The one-dimensional soft-Coulomb model of [H–He–He–H]²⁺

Four electrons on a continuous line repel by w(r) = 1/√(r² + 1), in atomic units. Fixed nuclei of charges 1, 2, 2 and 1 at x = −4.5, −2.5, 0.5 and 4.5 attract each with v(x) = −1/√((x + 4.5)² + 1) − 2/√((x + 2.5)² + 1) − 2/√((x − 0.5)² + 1) − 1/√((x − 4.5)² + 1). E is the lowest singlet, and E′ the second singlet. Nuclear repulsion is not included.

Bounds, including those on v and orbital energies, are rounded outwards (lower ones down, upper ones up). Gaps come from the printed numbers.

Cutting the line at ±13 with Neumann conditions can only lower E, and v ≥ −0.512 outside. With one, two, three or four electrons out there, their repulsion dropped and the rest bounded as below, the energy is at least −6.793 − 0.512 = −7.305, −5.114 − 2 × 0.512 = −6.138, −2.828 − 3 × 0.512 = −4.364 or −4 × 0.512 = −2.048. So a lower bound for |x| < 13 holds on the whole line, up to −7.305.

At the nuclei, v(−4.5) = −1 − 2/√5 − 2/√26 − 1/√82 = −2.397, v(−2.5) = −1/√5 − 2 − 2/√10 − 1/√50 = −3.221, v(0.5) = −1/√26 − 2/√10 − 2 − 1/√17 = −3.071 and v(4.5) = −1/√82 − 2/√50 − 2/√17 − 1 = −1.878. Inside the cuts, orbitals 1 to 5 have energies of at least −2.828, −2.555, −2.071, −1.745, −1.539. Dropping w gives E ≥ −2 × 2.828 − 2 × 2.555 = −10.766.

A preliminary trial state gives E ≤ −8. Bazley's inequality w ≥ P[P(w + c)⁻¹P]⁻¹P − c holds for any projection P and shift c > 0. If P keeps the orbital products with energy under the cutoff −8 + 6c, all others stay at or above −8, and a finite matrix gives the bound. Projected singly, the pairs in the orbitals (1,1,2,2), even or odd under exchange, would trade means for harmonic means:
pair | number | ⟨w⟩ | 1/⟨1/(w + 0.02)⟩ − 0.02
(1,1) even | 1 | 0.645 | 0.543
(1,2) odd | 3 | 0.512 − 0.142 ≈ 0.370 | 0.329
(1,2) even | 1 | 0.512 + 0.142 ≈ 0.654 | 0.546
(2,2) even | 1 | 0.571 | 0.423
First order is about −10.766 + 0.645 + 3 × 0.370 + 0.654 + 0.571 ≈ −7.786. The cutoff −7.88 keeps 111 singlets and gives −8.027. The best trial state's main configurations in the first eight orbitals have these uncertified weights.
orbitals | energy | in that matrix's lowest state | in the best trial state
(1,1,2,2) | −2 × 2.828 − 2 × 2.555 = −10.766 | 0.7048 | 0.6956
(1,1,2,4) | −2 × 2.828 − 2.555 − 1.745 = −9.956 | 0.1543 | 0.1593
(1,2,2,3) | −2.828 − 2 × 2.555 − 2.071 = −10.009 | 0.1081 | 0.1072
(1,2,3,4) | −2.828 − 2.555 − 2.071 − 1.745 = −9.199 | 0.0059 | 0.0063
(1,2,2,5) | −2.828 − 2 × 2.555 − 1.539 = −9.477 | 0.0056 | 0.0061
(1,1,3,3) | −2 × 2.828 − 2 × 2.071 = −9.798 | 0.0055 | 0.0060
(1,1,2,5) | −2 × 2.828 − 2.555 − 1.539 = −9.750 | 0.0031 | 0.0033
all others | – | 0.0127 | 0.0162

Rayleigh–Ritz with walls at ±13 gives upper bounds, and gaps are relative to w's effect, 2.75.
c | cutoff | Neumann states | lower | upper | gap | time
0.02 | −7.88 | 111 | −8.027 | −8.009 | 0.65% | 60 ms
0.15 | −7.1 | 278 | −8.0185 | −8.0114 | 0.26% | 0.13 s
0.3 | −6.2 | 682 | −8.0153 | −8.0120 | 0.12% | 0.41 s
So −8.0153 ≤ E ≤ −8.0120. Removing electrons in turn (the least spin is lowest, by Lieb–Mattis) leaves [H–He–He–H]³⁺ in [−6.79212, −6.79131], costing 1.21988 to 1.22399, then [H–He–He–H]⁴⁺ in [−5.11387, −5.11386], costing 1.67744 to 1.67826, then [H–He–He–H]⁵⁺ in [−2.82750, −2.82749], costing 2.28636 to 2.28638.

The same method encloses the other state.
state | bound without w (inside the cuts) | main orbitals and weight | lower | upper | minus E
second singlet | −10.282 | (1,1,2,5), 45% | −7.7850 | −7.7823 | [0.2270, 0.2330]

Moving the four nuclei gives:
spacings | nuclear repulsion | that plus E | E′ − E
1, 2, 3 | 5.0246 | [−4.3385, −4.3343] | [0.3348, 0.3431]
1.5, 2.5, 3.5 | 4.0904 | [−4.5368, −4.5332] | [0.2715, 0.2783]
2, 3, 4 | 3.42992 | [−4.5854, −4.5820] | [0.2270, 0.2330]
2.5, 3.5, 4.5 | 2.9472 | [−4.5746, −4.5692] | [0.1912, 0.2007]
3.5, 4.5, 5.5 | 2.2959 | [−4.5165, −4.5087] | [0.1446, 0.1582]
So along this path the total has a local minimum between (1.5, 2.5, 3.5) and (2.5, 3.5, 4.5).